Handy–Bessis bounds for the well x¹⁰ − 0.5x⁸ + 2x⁶ − x⁴ + x²

A particle on the whole line has H = p² + V, with V = x¹⁰ − 0.5x⁸ + 2x⁶ − x⁴ + x² and ħ = 2m = 1. Bound the lowest level, E₀.

Bounds, including derived ones, are rounded outwards (lower ones down, upper ones up). Widths come from the printed numbers.

The lowest state has no node, so μₜ = ∫xᵗψ dx are the moments of a positive measure. For a test function h, (H − E)h = R with
  R = −h″ + (x¹⁰ − 0.5x⁸ + 2x⁶ − x⁴ + x² − E)h.
At E = E₀, ∫Rψ dx = 0. Taking h = xᵗ for even t gives
  μₜ₊₁₀ − 0.5μₜ₊₈ + 2μₜ₊₆ − μₜ₊₄ + μₜ₊₂ − Eμₜ − t(t − 1)μₜ₋₂ = 0
With μ₀ = 1, in terms of E, μ₂, μ₄, μ₆ and μ₈,
  μ₁₀ = E − μ₂ + μ₄ − 2μ₆ + 0.5μ₈
  μ₁₂ = 2 + 0.5E − 0.5μ₂ + Eμ₂ − 0.5μ₄ − 1.75μ₈
  μ₁₄ = 1 − 1.75E + 13.75μ₂ + 0.5Eμ₂ − 2.25μ₄ + Eμ₄ + 3μ₆ − 0.875μ₈
  μ₁₆ = (−56 − 14E + 110μ₂ − 28Eμ₂ + 494μ₄ + 8Eμ₄ − 8μ₆ + 16Eμ₆ + 41μ₈)/16
  μ₁₈ = (−56 + 82E − 754μ₂ − 28Eμ₂ + 590μ₄ − 56Eμ₄ + 1656μ₆ + 16Eμ₆ + 25μ₈ + 32Eμ₈)/32

Their Hankel matrix must be positive. For instance,
  μ₆μ₁₀ − μ₈² = Eμ₆ − μ₂μ₆ + μ₄μ₆ − 2μ₆² + 0.5μ₆μ₈ − μ₈² ≥ 0
  μ₈μ₁₂ − μ₁₀² = −E² + 2Eμ₂ − 2Eμ₄ + 4Eμ₆ + 2μ₈ − 0.5Eμ₈ − μ₂² + 2μ₂μ₄ − 4μ₂μ₆ + 0.5μ₂μ₈ + Eμ₂μ₈ − μ₄² + 4μ₄μ₆ − 1.5μ₄μ₈ − 4μ₆² + 2μ₆μ₈ − 2μ₈² ≥ 0
Where that fails, some h has R > 0, which the integral above forbids at E₀. At E = 1.4,
  h = x⁴ − 5.3x² + 7.3
  h″ = 12x² − 10.6
  R = x¹⁴ − 5.8x¹² + 11.95x¹⁰ − 15.25x⁸ + 20.9x⁶ − 14x⁴ + 2.72x² + 0.38
R is positive, with minimum 0.18 at x ≈ ±0.739. As h > 0 too, the local energy E + R/h exceeds E, and E₀ > 1.4 (Barta).
At E = 1.47,
  h = x⁶ + 60x⁴ − 330x² + 448
  h″ = 30x⁴ + 720x² − 660
  R = x¹⁶ + 59.5x¹⁴ − 358x¹² + 732x¹⁰ − 943x⁸ + 1284.53x⁶ − 896.2x⁴ + 213.1x² + 1.44
R is positive, with minimum 1.4 at x = 0. Also h > 0, so E₀ > 1.47.
At E = 1.9,
  h = x⁶ − 10x⁴ + 37x² − 40
  h″ = 30x⁴ − 120x² + 74
  R = x¹⁶ − 10.5x¹⁴ + 44x¹² − 79.5x¹⁰ + 105x⁸ − 128.9x⁶ + 66x⁴ + 9.7x² + 2
R is positive, with minimum 2.0 at x = 0. Here h changes sign at x ≈ ±1.34. Kept only where h < 0, so that hR < 0, the test function is a trial state of energy below E, so E₀ < 1.9.
At E = 1.7,
  h = x⁸ − 4x⁶ − 20x⁴ + 120x² − 147
  h″ = 56x⁶ − 120x⁴ − 240x² + 240
  R = x¹⁸ − 4.5x¹⁶ − 16x¹⁴ + 121x¹² − 242x¹⁰ + 327.8x⁸ − 483.2x⁶ + 421x⁴ − 111x² + 9.9
R is positive, with minimum 1.0 at x ≈ ±0.424. Here h changes sign at x ≈ ±1.46, so E₀ < 1.7.
The table has the best bounds found as more moments are used, each with an exactly checked h. Diagonalization guides the search for E. The interval's width is relative to the first excitation energy, E₁ − E₀ ≈ 4.26.

moments up to | largest parity block | E₀ | width | seconds
x¹⁰ | 3 | ≥ −0.1 | — | 0.02
x¹² | 4 | ≥ −0.1 | — | 0.02
x¹⁴ | 4 | ≥ 1.46 | — | 0.03
x¹⁶ | 5 | [1.50, 1.78] | 0.066 | 0.03
x²⁰ | 6 | [1.50, 1.598] | 0.023 | 0.04
x²⁴ | 7 | [1.5807, 1.594] | 0.0031 | 0.04
x²⁸ | 8 | [1.5807, 1.5840] | 7.7×10⁻⁴ | 0.07
x³² | 9 | [1.58331, 1.58379] | 1.1×10⁻⁴ | 0.09
x⁴⁰ | 11 | [1.5834025, 1.583417] | 3.4×10⁻⁶ | 0.1

Any positive factor may multiply both the measure and the test function, which changes the recursion. With moments up to x¹⁶, and factors scaled to the diagonalized state's size:

factor | E₀ | width
exp(−0.4x²) | [1.45, 1.90] | 0.11
exp(−x²) | [1.26, 1.73] | 0.11
exp(−3x²) | [1.43, 2.4] | 0.23
exp(−0.4x⁴) | [1.12, 1.75] | 0.15
exp(−x⁴) | [−1.8, 1.85] | 0.86
exp(−2x⁴) | ≤ 2.4 | —

None of these factors narrows the interval.

Let E* be the lowest level for odd states. With test functions x h,
  R = −h″ − 2x⁻¹h′ + (x¹⁰ − 0.5x⁸ + 2x⁶ − x⁴ + x² − E)h
  μₜ₊₁₀ − 0.5μₜ₊₈ + 2μₜ₊₆ − μₜ₊₄ + μₜ₊₂ − Eμₜ − t(t + 1)μₜ₋₂ = 0
  μ₁₀ = E − μ₂ + μ₄ − 2μ₆ + 0.5μ₈
  μ₁₂ = 6 + 0.5E − 0.5μ₂ + Eμ₂ − 0.5μ₄ − 1.75μ₈
  μ₁₄ = 3 − 1.75E + 21.75μ₂ + 0.5Eμ₂ − 2.25μ₄ + Eμ₄ + 3μ₆ − 0.875μ₈
At E = 5.5,
  h = x⁸ − 30x⁶ + 400x⁴ − 1400x² + 1524
  h′ = 8x⁷ − 180x⁵ + 1600x³ − 2800x
  h″ = 56x⁶ − 900x⁴ + 4800x² − 2800
  R = x¹⁸ − 30.5x¹⁶ + 417x¹⁴ − 1661x¹² + 3055x¹⁰ − 3997.5x⁸ + 4941x⁶ − 3864x⁴ + 1224x² + 18
R is positive, with minimum 18 at x = 0. Also h > 0, so E* > 5.5.
At E = 6,
  h = x⁸ − 44x⁴ + 162x² − 169
  h′ = 8x⁷ − 176x³ + 324x
  h″ = 56x⁶ − 528x² + 324
  R = x¹⁸ − 0.5x¹⁶ − 42x¹⁴ + 183x¹² − 337x¹⁰ + 446.5x⁸ − 616x⁶ + 595x⁴ − 261x² + 42
R is positive, with minimum 2.0 at x ≈ ±0.631. Here h changes sign at x ≈ ±1.58, so E* < 6.
Moments up to x⁴⁰ put E* in [5.843600, 5.843637], and E* − E₀ in [4.2601830, 4.2602345].